The hyperfine ground state of a colour centre with 14 nuclei

A spin 1, S₁, has H = Σ A S₁·I (model values, MHz) with 1 × ¹⁵N (I = 1/2, A = 40), 3 × ¹³C (I = 1/2, A = 30), 3 × ¹³C (I = 1/2, A = 12), 1 × ¹³C (I = 1/2, A = 6), 3 × ¹³C (I = 1/2, A = 5) and 3 × ¹³C (I = 1/2, A = −4). Bound the lowest energy E₀.

Bounds are rounded outwards (lower ones down, upper ones up), term by term in the sums for δ. Errors come from the printed bounds.

E₀ is at least the sum of the minima of H's parts, and for spins a ≤ b a dot product lies between −a(b+1) and ab. Nucleus by nucleus, E₀ ≥ −40×(1/2)×(1 + 1) − 3×30×(1/2)×(1 + 1) − 3×12×(1/2)×(1 + 1) − 6×(1/2)×(1 + 1) − 3×5×(1/2)×(1 + 1) − 3×4×1×(1/2) = −193.

Call the groups' total spins S₂ to S₇. A star of bonds has no sign problem, so by Perron–Frobenius the ground state has each at its largest size, K = 1/2 for S₂, 3×1/2 = 3/2 for S₃, 3×1/2 = 3/2 for S₄, 1/2 for S₅, 3×1/2 = 3/2 for S₆ and 3×1/2 = 3/2 for S₇. Lieb–Mattis gives its total spin, S = |1/2 + 3/2 + 3/2 + 1/2 + 3/2 − 3/2 − 1| = 3. The collinear state gives E₀ ≤ −1×(40×1/2 + 30×3/2 + 12×3/2 + 6×1/2 + 5×3/2 + 4×3/2) = −99.5, and group by group E₀ ≥ −40×(1/2)×(1 + 1) − 30×1×(3/2 + 1) − 12×1×(3/2 + 1) − 6×(1/2)×(1 + 1) − 5×1×(3/2 + 1) − 4×1×(3/2) = −169.5.

Slice the couplings into nested layers, each with one coupling to a sum of spins S(…):
  10 S₁·S₂ ≥ −10×(1/2)×(1 + 1) = −10
  18 S₁·S(2,3) ≥ −18×1×(2 + 1) = −54
  6 S₁·S(2,3,4) ≥ −6×1×(7/2 + 1) = −27
  S₁·S(2,3,4,5) ≥ −1×1×(4 + 1) = −5
  5 S₁·S(2…6) ≥ −5×1×(11/2 + 1) = −32.5
  −4 S₁·S₇ ≥ −4×1×(3/2) = −6
So E₀ ≥ −134.5.

The negative couplings give at least −6, and the positive ones can be treated better. Split S₁ into 2 spins 1/2, and minimize each alone. For spin 1/2 and A > 0 the ground state has every group up and the central spin down, mixed with single flip-flops. Its energy is −ΣAK/2 − δ, where the secular equation reads δ = Σ A²K/(2ΣAK + 2δ − A). Here 2ΣAK = 187 and A²K = 40²×1/2 = 800, 30²×3/2 = 1350, 12²×3/2 = 216, 6²×1/2 = 18, 5²×3/2 = 37.5. The right side falls with δ, so upper and lower bounds alternate, starting from half the largest A:
  δ ≤ 20 gives δ ≥ 800/187 + 1350/197 + 216/215 + 18/221 + 37.5/222 ≥ 4.27 + 6.85 + 1 + 0.08 + 0.16 = 12.36
  δ ≥ 12.36 gives δ ≤ 800/171.72 + 1350/181.72 + 216/199.72 + 18/205.72 + 37.5/206.72 ≤ 4.66 + 7.43 + 1.09 + 0.09 + 0.19 = 13.46
  δ ≤ 13.46 gives δ ≥ 800/173.92 + 1350/183.92 + 216/201.92 + 18/207.92 + 37.5/208.92 ≥ 4.599 + 7.34 + 1.069 + 0.086 + 0.179 = 13.273
  δ ≥ 13.273 gives δ ≤ 800/173.546 + 1350/183.546 + 216/201.546 + 18/207.546 + 37.5/208.546 ≤ 4.61 + 7.356 + 1.072 + 0.087 + 0.18 = 13.305
So E₀ ≥ −6 − 2×(187/4 + 13.305) = −126.11.

From above, couple spins of sizes a and b to c (a ⊗ b → c), step by step. In a coupled state Sᵢ acts as gᵢS(X) (projection theorem), with g = 1 at first. Joining X to Y adds the energy G times the product S(X)·S(Y), where G = Σ A gᵢgⱼ over the bonds between them:
  Align S(2,3,4) to 7/2: g = 1/7 for spin 1/2 and 3/7 for spin 3/2.
  Align S(5,6) to 2: g = 1/4 for spin 1/2 and 3/4 for spin 3/2.
  S₁ with S(2,3,4), 1 ⊗ 7/2 → 5/2: product (8.75 − 2 − 15.75)/2 = −4.5, G = 40×(1/7) + 30×(3/7) + 12×(3/7) = 166/7, energy −747/7; g scales by (2 − 4.5)/8.75 = −2/7 and 9/7.
  S(1,2,3,4) with S(5,6), 5/2 ⊗ 2 → 9/2: product (24.75 − 8.75 − 6)/2 = 5, G = 6×(−2/7)×(1/4) + 5×(−2/7)×(3/4) = −1.5, energy −7.5; g scales by (8.75 + 5)/24.75 = 5/9 and 4/9.
  S(1…6) with S₇, 9/2 ⊗ 3/2 → 3: product (12 − 24.75 − 3.75)/2 = −8.25, G = −4×(−10/63) = 40/63, energy −110/21.
So E₀ ≤ −747/7 − 7.5 − 110/21 = −5017/42, with S = 3.

Diagonalizing 247 states certifies −124.69 ≤ E₀ ≤ −124.68 MHz. Measured from the upper end, and relative to the 25.18 that it gains below the collinear state, the errors are 271% for nuclei, 178% for groups, 39% for layers, 5.7% for δ and 21% for the coupled state. At total Sᶻ = 3, ⟨Sᶻ⟩ ≈ −0.660 for S₁, 0.372 for S₂, 1.196 for S₃, 1.334 for S₄, 0.465 for S₅, 1.408 for S₆ and −1.115 for S₇.